A lower bound worked in full for HBCl⁺, (4e, 4o)

The model geometry is linear, with these bond lengths in Å: B–Cl 1.60; B–H 1.19. H is the Coulomb Hamiltonian of 4 electrons in the 4 natural orbitals of a ¹A₁ CASSCF/cc-pVTZ solution, with 9 inner orbitals (7 a₁, 1 b₁, 1 b₂) kept full.

Orbitals (C2v labels; main atomic weights):
1 (b₁), 2 (b₂): π(B–Cl); Cl 3p 85%, B 2p 14%
3 (b₁), 4 (b₂): π*(B–Cl); B 2p 59%, Cl 3p 12%, non-valence 29%

With E_pq = Σ_σ a†_pσ a_qσ, and leaving out the constant energy of the nuclei and inner orbitals, H = Σ h_pq E_pq + ½ Σ (pq|rs)(E_pq E_rs − δ_qr E_ps). The integrals below, rounded to whole millihartrees (mEh), define this finite model, whose lower bounds say nothing about the continuum. Those not related to them by permutation symmetry are zero.
h₁₁ = −2176, h₂₂ = −2176, h₃₃ = −1575, h₄₄ = −1575, h₁₃ = 169, h₂₄ = −169
(11|11) = 501, (22|22) = 501, (33|33) = 449, (44|44) = 449, (11|22) = 451, (11|33) = 436, (11|44) = 404, (22|33) = 404, (22|44) = 436, (33|44) = 411
(12|12) = 25, (13|13) = 96, (14|14) = 11, (23|23) = 11, (24|24) = 96, (34|34) = 19
(11|13) = −63, (11|24) = 52, (12|14) = 6, (12|23) = −6, (12|34) = −16, (13|22) = −52, (13|24) = −74, (13|33) = −15, (13|44) = −13, (14|23) = −11, (14|34) = −1, (22|24) = 63, (23|34) = 1, (24|33) = 13, (24|44) = 15

Enclose its lowest singlet energy E by a trial state and a certificate short enough to check.

Energy bounds are rounded outwards (lower ones down, upper ones up), and floors on eigenvalues and the certificate's constant are rounded down. Gaps come from the printed energies.

The determinant Φ with occupations |2200⟩ has E₀ = 2h₁₁ + 2h₂₂ + (11|11) + (22|22) + 4(11|22) − 2(12|12) = −5948. These orthogonal functions have its spin:
E₃₁E₄₂Φ, with squared norm 4 and coupling to Φ 4(13|24) − 2(14|23) = −274
E₃₁²Φ/2, with coupling to Φ (13|13) = 96, lies −2h₁₁ + 2h₃₃ − (11|11) + (33|33) − 4(11|22) + 4(22|33) + 2(12|12) − 2(23|23) = 990 above it
E₄₂²Φ/2, with coupling to Φ (24|24) = 96
On Φ and these, H − E₀ has the lower triangle [0; −274, 4588; 96, −264, 990; 96, −264, 0, 990]. The coefficients 1, 0.05, −0.08, −0.08 give E ≤ −5948 − 29.754/1.0228 ≤ −5977.09. Full CI, which is numerically exact, gives E ≤ −5978.689, so the correlation energy E₀ − E is 30.689 mEh.

On 4 electrons, H is a sum over pairs of K = (h + h′)/3 + v, where h and h′ act on the pair's two electrons and v is their repulsion. A singlet has on average 3 singlet and 3 triplet pairs. Each costs at least K's lowest eigenvalue for its spin (the D condition). The normalized pair 11 has 2×(−2176)/3 + 501 = −949.7, and 12 has (−2176 − 2176)/3 + 451 ± 25. Here are K's blocks, as rounded lower triangles, each with a floor on its eigenvalues that was proved by exact elimination.
Singlet 11, 13, 22, 24, 33, 44: [−949.7; −9.4, −718.3; 25.0, −8.5, −949.7; 8.5, −27.0, 9.4, −718.3; 96.0, 58.5, 11.0, 1.4, −601.0; 11.0, −1.4, 96.0, −58.5, 19.0, −601.0] ≥ −994.9
Singlet 12, 14, 23, 34: [−974.7; 1.7, −835.3; −1.7, −90.0, −835.3; −85.0, 42.3, −42.3, −620.0] ≥ −995.1
Triplet 12, 14, 23, 34: [−1024.7; −10.3, −857.3; −10.3, 58.0, −857.3; −63.0, 44.3, 44.3, −658.0] ≥ −1035.3
Triplet 13, 24: [−910.3; −5.0, −910.3] ≥ −915.4
So E ≥ −3×995.1 − 3×1035.3 = −6091.2, a gap of 367% of the correlation energy.

Holes give the Q condition. The full shell has the Fock elements F₁₁ = −2176 + 501 + 2×451 − 25 + 2×436 − 96 + 2×404 − 11 = 775, F₂₂ = −2176 + 501 + 2×451 − 25 + 2×404 − 11 + 2×436 − 96 = 775, F₃₃ = −1575 + 449 + 2×436 − 96 + 2×404 − 11 + 2×411 − 19 = 1250, F₄₄ = −1575 + 449 + 2×404 − 11 + 2×436 − 96 + 2×411 − 19 = 1250, F₁₃ = −32 and F₂₄ = 32, and the energy tr(h + F) = −3452. Its 4 holes have −F for h and the same repulsion, and form 3 singlet and 3 triplet pairs.
Singlet 11, 13, 22, 24, 33, 44: [−15.7; −74.0, −143.0; 25.0, −8.5, −15.7; 8.5, −27.0, 74.0, −143.0; 96.0, −6.1, 11.0, 1.4, −384.3; 11.0, −1.4, 96.0, 6.1, 19.0, −384.3] ≥ −422.7
Singlet 12, 14, 23, 34: [−40.7; 47.3, −260.0; −47.3, −90.0, −260.0; −85.0, −3.3, 3.3, −403.3] ≥ −422.7
Triplet 12, 14, 23, 34: [−90.7; 35.3, −282.0; 35.3, 58.0, −282.0; −63.0, −1.3, −1.3, −441.3] ≥ −452.6
Triplet 13, 24: [−335.0; −5.0, −335.0] ≥ −340.0
So E ≥ −3452 − 3×422.7 − 3×452.6 = −6077.9, a gap of 323%.

Subtracting squares first does better. Let γ_pq = ⟨E_pq⟩ and Γ_pq,rs = Σ_στ ⟨a†_pσ a†_qτ a_sτ a_rσ⟩ = Γ_qp,sr = Γ_rs,pq in a real state, so that ⟨H⟩ = Σ h_pq γ_pq + ½ Σ (pr|qs) Γ_pq,rs. ‖B‖² is ⟨B†B⟩ summed over any spin components, and P†_pq = a†_p↑a†_q↓ + a†_q↑a†_p↓ (one term if p = q).
s₁ = ‖E₂₄ − 0.98E₁₃ + 0.2E₄₂ − 0.2E₃₁‖² = 0.04γ₁₁ + 0.04γ₂₂ + 0.9604γ₃₃ + γ₄₄ + 1.0004Γ₁₃,₃₁ + 1.04Γ₂₄,₄₂ + 0.392Γ₁₁,₃₃ − 0.792Γ₁₂,₃₄ − 2.04Γ₁₄,₃₂ + 0.4Γ₂₂,₄₄
s₂ = ‖P†₂₂ + 0.45P†₁₁ + 0.12P†₄₄ + 0.07P†₃₃‖² = 1.2218 − 0.2025γ₁₁ − γ₂₂ − 0.0049γ₃₃ − 0.0144γ₄₄ + 0.10125Γ₁₁,₁₁ + 0.5Γ₂₂,₂₂ + 0.00245Γ₃₃,₃₃ + 0.0072Γ₄₄,₄₄ + 0.45Γ₁₁,₂₂ + 0.0315Γ₁₁,₃₃ + 0.054Γ₁₁,₄₄ + 0.07Γ₂₂,₃₃ + 0.12Γ₂₂,₄₄ + 0.0084Γ₃₃,₄₄
s₃ = ‖E₂₁ − 0.87E₄₃ + 0.62E₁₄‖² = γ₁₁ + 0.7569γ₃₃ + 0.3844γ₄₄ + Γ₁₂,₂₁ + 0.3844Γ₁₄,₄₁ + 0.7569Γ₃₄,₄₃ + 1.24Γ₁₁,₂₄ − 1.0788Γ₁₃,₄₄ − 1.74Γ₁₄,₂₃
s₄ = ‖P†₁₁ − 0.26P†₁₃ + 0.09P†₃₃‖² = 1.1433 − 1.0676γ₁₁ − 0.0757γ₃₃ + 0.5668γ₁₃ + 0.5Γ₁₁,₁₁ + 0.0676Γ₁₃,₁₃ + 0.0676Γ₁₃,₃₁ + 0.00405Γ₃₃,₃₃ − 0.52Γ₁₁,₁₃ + 0.09Γ₁₁,₃₃ − 0.0468Γ₁₃,₃₃
s₅ = ‖P†₁₂ − 0.16P†₂₃ − 0.1P†₃₄‖² = 2.0712 − γ₁₁ − 1.0256γ₂₂ − 0.0356γ₃₃ − 0.01γ₄₄ + 0.32γ₁₃ − 0.032γ₂₄ + Γ₁₂,₁₂ + Γ₁₂,₂₁ + 0.0256Γ₂₃,₂₃ + 0.0256Γ₂₃,₃₂ + 0.01Γ₃₄,₃₄ + 0.01Γ₃₄,₄₃ − 0.32Γ₁₂,₂₃ − 0.32Γ₁₂,₃₂ − 0.2Γ₁₂,₃₄ − 0.2Γ₁₂,₄₃ + 0.032Γ₂₃,₃₄ + 0.032Γ₂₃,₄₃
s₆ = ‖P†₂₂ + 0.24P†₂₄ + 0.09P†₄₄‖² = 1.1233 − 1.0576γ₂₂ − 0.0657γ₄₄ − 0.5232γ₂₄ + 0.5Γ₂₂,₂₂ + 0.0576Γ₂₄,₂₄ + 0.0576Γ₂₄,₄₂ + 0.00405Γ₄₄,₄₄ + 0.48Γ₂₂,₂₄ + 0.09Γ₂₂,₄₄ + 0.0432Γ₂₄,₄₄
s₇ = ‖E₁₄ − 0.89E₂₃ − 0.59E₃₄ + 0.26E₁₂‖² = 0.0676γ₂₂ + 0.7921γ₃₃ + 1.3481γ₄₄ + 0.52γ₂₄ + 0.0676Γ₁₂,₂₁ + Γ₁₄,₄₁ + 0.7921Γ₂₃,₃₂ + 0.3481Γ₃₄,₄₃ + 0.52Γ₁₂,₄₁ − 0.4628Γ₁₃,₂₂ − 1.78Γ₁₃,₄₂ − 0.3068Γ₁₄,₂₃ − 1.18Γ₁₄,₄₃ + 1.0502Γ₂₄,₃₃
s₈ = ‖P†₁₁ − 0.46P†₂₂ + 0.1P†₃₃ − 0.02P†₄₄‖² = 1.222 − γ₁₁ − 0.2116γ₂₂ − 0.01γ₃₃ − 0.0004γ₄₄ + 0.5Γ₁₁,₁₁ + 0.1058Γ₂₂,₂₂ + 0.005Γ₃₃,₃₃ + 0.0002Γ₄₄,₄₄ − 0.46Γ₁₁,₂₂ + 0.1Γ₁₁,₃₃ − 0.02Γ₁₁,₄₄ − 0.046Γ₂₂,₃₃ + 0.0092Γ₂₂,₄₄ − 0.002Γ₃₃,₄₄
s₉ = ‖E₁₃ + 0.98E₂₄ + 0.01E₃₁‖² = 0.0001γ₁₁ + γ₃₃ + 0.9604γ₄₄ + 1.0001Γ₁₃,₃₁ + 0.9604Γ₂₄,₄₂ + 0.02Γ₁₁,₃₃ + 0.0196Γ₁₂,₃₄ + 1.96Γ₁₄,₃₂
s₁₀ = ‖E₂₃ + 0.67E₁₄ − 0.37E₃₄ + 0.02E₁₂‖² = 0.0004γ₂₂ + γ₃₃ + 0.5858γ₄₄ + 0.0268γ₂₄ + 0.0004Γ₁₂,₂₁ + 0.4489Γ₁₄,₄₁ + Γ₂₃,₃₂ + 0.1369Γ₃₄,₄₃ + 0.0268Γ₁₂,₄₁ + 0.04Γ₁₃,₂₂ + 1.34Γ₁₃,₄₂ − 0.0148Γ₁₄,₂₃ − 0.4958Γ₁₄,₄₃ − 0.74Γ₂₄,₃₃

In ⟨H⟩ − 155s₁ − 84s₂ − 13s₃ − 73s₄ − 45.9s₅ − 51.2s₆ − 31s₇ − 30s₈ − 43.7s₉ − 13s₁₀, these coefficients change:
constant: −1.2218×84 − 1.1433×73 − 2.0712×45.9 − 1.1233×51.2 − 1.222×30 ≥ −375.34
γ₁₁: −2176 − 0.04×155 + 0.2025×84 − 13 + 1.0676×73 + 45.9 + 30 − 0.0001×43.7 ≈ −2024.36
γ₂₂: −2176 − 0.04×155 + 84 + 1.0256×45.9 + 1.0576×51.2 − 0.0676×31 + 0.2116×30 − 0.0004×13 ≈ −1992.73
γ₃₃: −1575 − 0.9604×155 + 0.0049×84 − 0.7569×13 + 0.0757×73 + 0.0356×45.9 − 0.7921×31 + 0.01×30 − 43.7 − 13 ≈ −1807.09
γ₄₄: −1575 − 155 + 0.0144×84 − 0.3844×13 + 0.01×45.9 + 0.0657×51.2 − 1.3481×31 + 0.0004×30 − 0.9604×43.7 − 0.5858×13 ≈ −1821.33
γ₁₃: 338 − 0.5668×73 − 0.32×45.9 ≈ 281.94
γ₂₄: −338 + 0.032×45.9 + 0.5232×51.2 − 0.52×31 − 0.0268×13 ≈ −326.21
Γ₁₁,₁₁: 250.5 − 0.10125×84 − 0.5×73 − 0.5×30 ≈ 190.5
Γ₁₂,₁₂: 451 − 45.9 = 405.1
Γ₁₂,₂₁: 25 − 13 − 45.9 − 0.0676×31 − 0.0004×13 ≈ −36
Γ₁₃,₁₃: 436 − 0.0676×73 ≈ 431.07
Γ₁₃,₃₁: 96 − 1.0004×155 − 0.0676×73 − 1.0001×43.7 ≈ −107.7
Γ₁₄,₄₁: 11 − 0.3844×13 − 31 − 0.4489×13 ≈ −30.83
Γ₂₂,₂₂: 250.5 − 0.5×84 − 0.5×51.2 − 0.1058×30 ≈ 179.73
Γ₂₃,₂₃: 404 − 0.0256×45.9 ≈ 402.82
Γ₂₃,₃₂: 11 − 0.0256×45.9 − 0.7921×31 − 13 ≈ −27.73
Γ₂₄,₂₄: 436 − 0.0576×51.2 ≈ 433.05
Γ₂₄,₄₂: 96 − 1.04×155 − 0.0576×51.2 − 0.9604×43.7 ≈ −110.12
Γ₃₃,₃₃: 224.5 − 0.00245×84 − 0.00405×73 − 0.005×30 ≈ 223.85
Γ₃₄,₃₄: 411 − 0.01×45.9 ≈ 410.54
Γ₃₄,₄₃: 19 − 0.7569×13 − 0.01×45.9 − 0.3481×31 − 0.1369×13 ≈ −3.87
Γ₄₄,₄₄: 224.5 − 0.0072×84 − 0.00405×51.2 − 0.0002×30 ≈ 223.68
Γ₁₁,₁₃: −126 + 0.52×73 = −88.04
Γ₁₁,₂₂: 25 − 0.45×84 + 0.46×30 = 1
Γ₁₁,₂₄: 12 − 1.24×13 = −4.12
Γ₁₁,₃₃: 96 − 0.392×155 − 0.0315×84 − 0.09×73 − 0.1×30 − 0.02×43.7 = 22.15
Γ₁₁,₄₄: 11 − 0.054×84 + 0.02×30 ≈ 7.06
Γ₁₂,₂₃: −12 + 0.32×45.9 ≈ 2.69
Γ₁₂,₃₂: −104 + 0.32×45.9 ≈ −89.31
Γ₁₂,₃₄: −148 + 0.792×155 + 0.2×45.9 − 0.0196×43.7 ≈ −16.92
Γ₁₂,₄₁: 12 − 0.52×31 − 0.0268×13 ≈ −4.47
Γ₁₂,₄₃: −22 + 0.2×45.9 = −12.82
Γ₁₃,₂₂: −12 + 0.4628×31 − 0.04×13 ≈ 1.83
Γ₁₃,₃₃: −30 + 0.0468×73 ≈ −26.58
Γ₁₃,₄₂: −22 + 1.78×31 − 1.34×13 = 15.76
Γ₁₃,₄₄: −2 + 1.0788×13 ≈ 12.02
Γ₁₄,₂₃: −32 + 1.74×13 + 0.3068×31 + 0.0148×13 ≈ 0.32
Γ₁₄,₃₂: −148 + 2.04×155 − 1.96×43.7 ≈ 82.55
Γ₁₄,₄₃: −2 + 1.18×31 + 0.4958×13 ≈ 41.03
Γ₂₂,₂₄: 126 − 0.48×51.2 ≈ 101.42
Γ₂₂,₃₃: 11 − 0.07×84 + 0.046×30 = 6.5
Γ₂₂,₄₄: 96 − 0.4×155 − 0.12×84 − 0.09×51.2 − 0.0092×30 ≈ 19.04
Γ₂₃,₃₄: 2 − 0.032×45.9 ≈ 0.53
Γ₂₃,₄₃: 26 − 0.032×45.9 ≈ 24.53
Γ₂₄,₃₃: 2 − 1.0502×31 + 0.74×13 ≈ −20.94
Γ₂₄,₄₄: 30 − 0.0432×51.2 ≈ 27.79
Γ₃₃,₄₄: 19 − 0.0084×84 + 0.002×30 ≈ 18.35
Sharing each, unrounded, among its equal moments gives new integrals, and a new K.
Singlet 11, 13, 22, 24, 33, 44: [−968.58; 4.20, −953.78; 1.00, 1.29, −969.03; −2.91, −8.12, −5.17, −948.42; 22.15, 47.66, 6.50, −14.80, −757.03; 7.06, 8.50, 19.04, −57.24, 18.35, −766.86] ≥ −971.28
Singlet 12, 14, 23, 34: [−969.93; −4.60, −908.73; 3.68, 41.44, −891.51; −14.87, 54.50, −41.84, −802.80] ≥ −971.28
Triplet 12, 14, 23, 34: [−897.93; −0.13, −847.06; −0.99, −41.11, −836.05; −2.05, 13.48, 42.37, −795.06] ≥ −897.98
Triplet 13, 24: [−738.38; −23.88, −728.18] ≥ −757.71
So E ≥ −375.34 − 3×971.28 − 3×897.98 = −5983.12, a gap of 14%, and with the short trial state −5983.12 ≤ E ≤ −5977.09.

What each square buys, with the weights optimized afresh each time:
square | E ≥ with those up to it | E ≥ with all but it
s₁ | −6046.2 | −6050.6
s₂ | −6024.5 | −6031.6
s₃ | −6011.5 | −5985.9
s₄ | −6006.0 | −5993.5
s₅ | −5999.8 | −6003.1
s₆ | −5989.0 | −5991.2
s₇ | −5986.2 | −5988.3
s₈ | −5984.3 | −5985.2
s₉ | −5982.8 | −5984.3
s₁₀ | −5982.6 | −5982.8

A semidefinite program over all squares of aa, a†a† and a†a (DQG) certifies −5979.149 (a gap of 1.5%, in 0.03 s). Adding T1 and T2′, the sums of two squares of cubic operators whose three-electron terms cancel, gives −5978.779 (a gap of 0.29%, in 0.08 s).